A spin-1 Coulomb problem with Rashba coupling

In effective atomic units, H = ½p² + (S_xp_y − S_yp_x) − 1/r, with spin-1 matrices S. Enclose E, the lowest level with J_z = L_z + S_z = 0, in the 2D continuum.

Bounds are rounded outwards (lower ones down, upper ones up), and each ε up to which W ≥ 0 is proved is rounded down. Gaps and percentages come from the printed numbers.

Without the attraction, H₀ has the lowest band ½p² − √(p_y² + p_x²). Its minimum is at |p| = 1, where the energy is E₀ = −1²/2 = −0.5.

Absorbing the coupling into a matrix gauge field costs at most (1 + 1)/2, so the diamagnetic inequality gives E ≥ −2 − 1 = −3. Giving 0.33p² to the attraction puts its lowest level in this sector, n = 1/2, at −2/0.66. Then the band of H₀ − 0.33p² starts at −1²/0.68 = −25/17. Together, E ≥ −4.501. From above, the trial function e^(−λr) with n, m, spin = 1/2, 0, 0 has ⟨H⟩ = 0.5λ² − 2λ, and λ = 2 gives E ≤ −2.

To prove E ≥ ε, show that H − ε has no negative eigenvalue. For a share t of the kinetic energy, write H − ε = [t(p² + λ²)/2 − 1/r] + W. The bracket is diagonal in the Sturmians, which are Coulomb functions with the common exponent λ and ⟨1/r⟩ = 1. Its entries are tλn − 1, with n = radial nodes + |m| + ½, so only the first few are negative. If W ≥ 0, then W ≥ WP(PWP)⁻¹PW for any projector P (Aronszajn), and with P on a few Sturmians that leaves a finite matrix. For one function φ, with w = ⟨s, Wφ⟩ on each Sturmian s, the determinant changes sign, so that one negative eigenvalue is lifted, if ⟨φ, Wφ⟩ + Σw²/(tλn − 1) < 0. Sturmians left out of a table have w = 0.

Take t = 0.58, λ = 2.5 and ε = −3.04. Then the band of H₀ − 0.29p² starts at −1²/0.84 = −25/21. That is at least ε + tλ²/2 = −1.2275, so W ≥ 0. For the single Sturmian φ with n, m, spin = 1/2, 0, 0,
  Wφ = [0.525/r − 0.085 + (S_xp_y − S_yp_x)]φ.
The table has each operator's element between s and φ at λ = 1. By scaling, w is their sum with the weights −0.085/2.5 = −0.034 and 1, plus 0.525 for s = φ.
s (n, m, spin) | overlap | S_xp_y − S_yp_x | w | tλn − 1 | w²/(tλn − 1)
1/2, 0, 0 | 1/2 | 0 | 0.5080 | −0.275 | −0.9384
3/2, 0, 0 | −1/2 | 0 | 0.01700 | 1.175 | 2.5e-4
3/2, 1, −1 | 0 | 1/2 | 0.5000 | 1.175 | 0.2128
3/2, −1, +1 | 0 | −1/2 | −0.5000 | 1.175 | 0.2128
The last column and ⟨φ, Wφ⟩ = 0.5080 add up to −0.0046 < 0. That lifts the bracket's only negative entry, so E ≥ −3.04.

A mixture φ = Σ c·s does better, at t = 0.56, λ = 2.5 and ε = −2.9. Then the band of H₀ − 0.28p² starts at −1²/0.88 = −25/22. That covers ε + tλ²/2 = −1.15. With ⟨X⟩ for ⟨s, Xφ⟩ at λ = 2.5,
  w = ⟨s, Wφ⟩ = 1.1·n·c − 0.225⟨1⟩ + ⟨S_xp_y − S_yp_x⟩.
s (n, m, spin) | c | ⟨1⟩ | ⟨S_xp_y − S_yp_x⟩ | w | tλn − 1 | w²/(tλn − 1)
1/2, 0, 0 | 6 | 1.2000 | −1.0000 | 2.0300 | −0.3 | −13.736
3/2, 0, 0 | 0 | −1.2000 | 0 | 0.27000 | 1.1 | 0.0663
3/2, 1, −1 | −1 | −0.60000 | 3.0000 | 1.4850 | 1.1 | 2.0048
3/2, −1, +1 | 1 | 0.60000 | −3.0000 | −1.4850 | 1.1 | 2.0048
5/2, 0, 0 | 0 | 0 | 1.0000 | 1.0000 | 2.5 | 0.40000
5/2, 1, −1 | 0 | 0.34641 | 0 | −0.077942 | 2.5 | 0.00243
5/2, −1, +1 | 0 | −0.34641 | 0 | 0.077942 | 2.5 | 0.00243
Here Σ cw = 9.210 and the last column sums to −9.255. Their total is negative, so E ≥ −2.9.

Now P takes all Sturmians with n ≤ N. The upper bound is Rayleigh–Ritz's in the same shells, with its own λ, and both are checked in interval arithmetic.
N | functions | λ | t | lower | upper | gap/binding | seconds, given λ
1/2 | 1 | 2.5 | 0.58 | −3.04 | −2.00 | 0.44 | 0.008
3/2 | 4 | 2.4 | 0.585 | −2.894 | −2.849 | 0.019 | 0.009
5/2 | 7 | 2.4 | 0.583 | −2.88351 | −2.8800 | 0.0015 | 0.009
9/2 | 13 | 2.4 | 0.583 | −2.8828566 | −2.8828449 | 4.9e-6 | 0.01
13/2 | 19 | 2.4 | 0.58 | −2.882854402 | −2.882854365 | 1.6e-8 | 0.008
The binding energy obeys 2.382854365 ≤ E₀ − E ≤ 2.382854402, and relative gaps use its lower end. The earlier lower bounds fall short of the best upper one by 4.9% (diamagnetic inequality), 68% (shared kinetic energy), 6.6% (one-function projection) and 0.72% (mixture).

Perturbation theory from −2 adds −1 (|m| = 1) at second order. Its total, −3.000, is below the best lower bound by 4.9% of the binding energy.

At N = 5/2 and λ = 2.4, a small t leaves more Sturmians with tλn < 1, and a large t makes W ≥ 0 fail sooner:
t | 1/(tλ) | W ≥ 0 is proved up to ε = | lower
0.06 | 6.94 | −0.705 | none found
0.1 | 4.17 | −0.844 | none found
0.3 | 1.39 | −1.579 | −2.8911
0.583 | 0.715 | −2.879 | −2.88351
0.79 | 0.527 | −4.657 | −4.66

The best Ritz function's moments (uncertified), with the first trial's in brackets, are ⟨1/r⟩ ≈ 4.15 (4.00), ⟨r⟩ ≈ 0.472 (0.500) and ⟨S_xp_y − S_yp_x⟩ ≈ −1.61 (0). The weights of abs(m) = 0 and 1 are 0.8065 and 0.1935.

Other levels, bounded the same way:
sector | level | lower | upper | level − E ≥ | ≤
J_z = 1 | 1 | −2.5349 | −2.5347 | 0.3479 | 0.3482
J_z = 2 | 1 | −0.9743 | −0.9742 | 1.9085 | 1.9087

The sector's lowest level of H + g(S_xp_y − S_yp_x) is concave in g, and its slope is the mean ⟨S_xp_y − S_yp_x⟩. So the chords between lower bounds at ±g and E ≤ −2.882854365 enclose that mean.
g | lower at g | lower at −g | mean ≥ | ≤
0.3 | −3.418622772 | −2.455562585 | −1.79 | −1.42
0.03 | −2.931781032 | −2.835005667 | −1.631 | −1.594
0.003 | −2.887698790 | −2.878020791 | −1.6149 | −1.6111